Is there a gap in a four-state chain with the moves 01 ↔ 10, 03 ↔ 11 and 13 ↔ 23?

Each site of an infinite chain has the states |0⟩, |1⟩, |2⟩, |3⟩, and H = Σhᵢ, where hᵢ acts on 2 consecutive sites as P₁ + P₂ + P₃ + 2P₄, with orthogonal projectors on
P₁: 2|01⟩ + 3|10⟩
P₂: |03⟩ − |11⟩
P₃: |13⟩ − 3|23⟩
P₄: the span of |22⟩, |31⟩
Bound Δ, the infimum of the positive spectrum over all finite defects and domain walls between zero-energy states.

All bounds are rounded outwards (lower ones down, upper ones up).

The moves conserve the count N(1) + N(2) + 2N(3). Up to period 3, the repeating patterns on which no term acts are 0, 3, 02, 12 and 002.

Upper bounds. H maps a finite defect in such patterns only to other shapes and positions of it, and any positive level among these is at least Δ. A search of hundreds of defects for low levels gave these examples:
- …333 0012 000…, …333 0102 000… and …333 1002 000… form a closed class, which stays in place. On it 13H = [[4,6,0], [6,13,6], [0,6,35]]. Here the lowest level is at most 0.05980, a root of 169x³ − 676x² + 575x − 32.
- …333 00012 000…, …333 00102 000…, …333 01002 000… and …333 10002 000… form a closed class, which stays in place. On it 13H = [[4,6,0,0], [6,13,6,0], [0,6,13,6], [0,0,6,35]]. Here the lowest level is at most 0.02077, a root of 2197x⁴ − 10985x³ + 15795x² − 6487x + 128.
- …0202 312 000… belongs to a closed class of 12 shapes, which stays in place. Here the lowest level is at most 0.01882.

On 3 sites, h₁+h₂ splits the strings on which it acts into connected classes. Those with the lowest nonzero levels are:
001 010 100: [[4,6,0], [6,13,6], [0,6,9]]/13, eigenvalues 0, 7/13, 19/13
003 011 030 101 110: [[13,−13,0,0,0], [−13,21,0,12,0], [0,0,13,0,−13], [0,12,0,26,12], [0,0,−13,12,31]]/26, characteristic polynomial x(338x⁴ − 1352x³ + 1787x² − 870x + 115), eigenvalues 0, 0.207, 0.709, 1.29, 1.79
013 023 031 103 111: [[53,−39,0,60,0], [−39,117,0,0,0], [0,0,325,0,−65], [60,0,0,155,−65], [0,0,−65,−65,130]]/130, characteristic polynomial 260x⁵ − 1560x⁴ + 3217x³ − 2728x² + 845x − 36, eigenvalues 0.0503, 0.614, 1.02, 1.65, …
033 113 123: [[5,−5,0], [−5,6,−3], [0,−3,9]]/10, characteristic polynomial x(20x² − 40x + 19), eigenvalues 0, (10 − √5)/10, (10 + √5)/10
213 223: [[1,−3], [−3,29]]/10, characteristic polynomial 5x² − 15x + 1, eigenvalues (15 − √205)/10, (15 + √205)/10
301 310: [[4,6], [6,35]]/13, characteristic polynomial 13x² − 39x + 8, eigenvalues (39 − √1105)/26, (39 + √1105)/26
303 311: [[1,−1], [−1,5]]/2, characteristic polynomial x² − 3x + 1, eigenvalues (3 − √5)/2, (3 + √5)/2
313 323: [[21,−3], [−3,9]]/10, characteristic polynomial 5x² − 15x + 9, eigenvalues (15 − 3√5)/10, (15 + 3√5)/10

Lower bounds. Let εₘ be the least nonzero level of m consecutive terms with open ends. Terms more than 1 apart commute, so their products are ≥ 0, and ‖h‖ ≤ 2. Squaring the block and adding its translates, as Knabe did, then gives Δ ≥ (mεₘ − 2)/(m − 1), which no length below makes positive. A semidefinite program also looks for a γ for which H² − γH splits into positive m-term pieces and positive distant products, so Δ ≥ γ.
m | largest matrix | εₘ ≥ | in the class of | unknowns in the program | γ | seconds
2 | 5 | 0.0502 | 013 | 5 | fails (≈ −0.98) | 0.03
3 | 14 | 0.0188 | 0033 | 61 | fails (≈ −0.092) | 0.09
4 | 38 | 0.0188 | 00332 | 515 | fails (≈ −0.0099) | 0.4
5 | 106 | 0.00810 | 300001 | 3977 | fails (≈ −0.0011) | 14

So Δ ≤ 0.01882, and none of these lower bounds is positive.